Four-photon Rabi model with a Kerr term: can a converged truncation be trusted?

A doublet (σz = ±1, σ₊ = σ₋† = |↑⟩⟨↓|) couples to an untruncated oscillator a. In units of a's quantum,
H = a†a + 0.5σz + 0.06a†²a² + 0.02(a⁴ + a†⁴)(σ₊ + σ₋).
Among the states that H connects to |2,↓⟩ (two quanta), the lowest level seems to settle when a few are kept. Is that plateau the sector's ground energy?

Bounds are rounded outwards (lower ones down, upper ones up). Gaps and percentages come from the printed numbers, and the percentage for the plateau is rounded up.

a⁴σ₊ annihilates |2,↓⟩, and a†⁴σ₊ and a†⁴σ₋ alternately generate |2,↓⟩, |6,↑⟩, |10,↓⟩, |14,↑⟩, |18,↓⟩, …. In this chain d(n) = ⟨n|H|n⟩ and β(n) = ⟨n−1|H|n⟩², counting sites from 0.
|8j+2,↓⟩: d(2j) = (8j+2) − 0.5 + 0.06(8j+2)(8j+1) = 3.84j² + 9.44j + 1.62, β(2j) = 0.0004(8j+2)(8j+1)(8j)(8j−1).
|8j+6,↑⟩: d(2j+1) = (8j+6) + 0.5 + 0.06(8j+6)(8j+5) = 3.84j² + 13.28j + 8.3, β(2j+1) = 0.0004(8j+6)(8j+5)(8j+4)(8j+3).
Thus d = 1.62, 8.3, 14.9, 25.42, 35.86, 50.22, 64.5, 82.7, … and β = 0, 0.144, 2.016, 9.6096, 29.376, 70.224, 143.52, 263.088, ….

Cut after sites 1, 2, 3, 4, 6 and 8, the chain gives the upper bounds 1.59851224, 1.59801671, 1.59800084, 1.59800023, 1.59800020 and 1.59800020.

Further along, a flat wave of alternating sign has about this energy:
n | (d(n) + d(n+1))/2 | β(n+1) | β(n+2) | mean d minus both √β
2 | 20.16 | 9.6096 | 29.376 | 11.6
4 | 43.04 | 70.224 | 143.52 | 22.7
10 | 157.76 | 1566.576 | 2210.88 | 71.2
20 | 502.56 | 20386.128 | 24529.824 | 203
40 | 1768.16 | 292875.792 | 322419.552 | 659
100 | 10172.96 | 10708470.864 | 11138372.256 | 3563
200 | 39540.96 | 167556973.584 | 170914310.496 | 13523
400 | 155876.96 | 2651053275.024 | 2677588490.976 | 52643

For any weight q > 0, a link can lower the energy by at most qψ(n)² + (β/q)ψ(n−1)², by a completed square. So H ≥ diag R, with R(n) = d(n) − q(n) − β(n+1)/q(n+1) and q(0) = 0. The weights q(2j) = 0.05(8j+2)(8j+1) and q(2j+1) = 0.05(8j+6)(8j+5) give, for n ≥ 1,
R(2j) = 3.84j² + 9.44j + 1.62 − 0.05(8j+2)(8j+1) − 0.008(8j+4)(8j+3) = 0.128j² + 7.792j + 1.424,
R(2j+1) = 3.84j² + 13.28j + 8.3 − 0.05(8j+6)(8j+5) − 0.008(8j+8)(8j+7) = 0.128j² + 7.92j + 6.352.
So the lowest energy is E ≥ R(0) = 1.524.

Now keep up to 5 sites exact. Beyond site 4, R(n) ≥ R(5) = 22.704 ≥ x = 1.59799, so there the pivots of H − x, eliminated inwards by p(n) = d(n) − x − β(n+1)/p(n+1), are at least q(n). From q(5) = 23.1, rounding down:
p(4): 34.26201 − 70.224/23.1 → 31.22201
p(3): 23.82201 − 29.376/31.22201 → 22.88113
p(2): 13.30201 − 9.6096/22.88113 → 12.88203
p(1): 6.70201 − 2.016/12.88203 → 6.54551
p(0): 0.02201 − 0.144/6.54551 → 0.00001
All are positive, so E ≥ 1.59799. Each row below is a separate certificate, whose pivots keep more digits than the worked ones. With S = d(0) − E ≈ 0.0220:
last site kept | lower (pivots) | upper (chain cut there) | gap/S | time
1 | 1.5969 | 1.5986 | 0.077 | 6 ms
2 | 1.597972 | 1.598017 | 0.0020 | 6 ms
3 | 1.5979993 | 1.5980009 | 7.3e-5 | 6 ms
4 | 1.598000161 | 1.598000224 | 2.9e-6 | 6 ms

So the plateau is the lowest level, to within 0.0002% of S. The last trial state peaks on site 0, |2,↓⟩, with ⟨a†a⟩ ≈ 2.01 and ⟨σz⟩ ≈ −0.993 (uncertified). The first bound is short by 336% of S.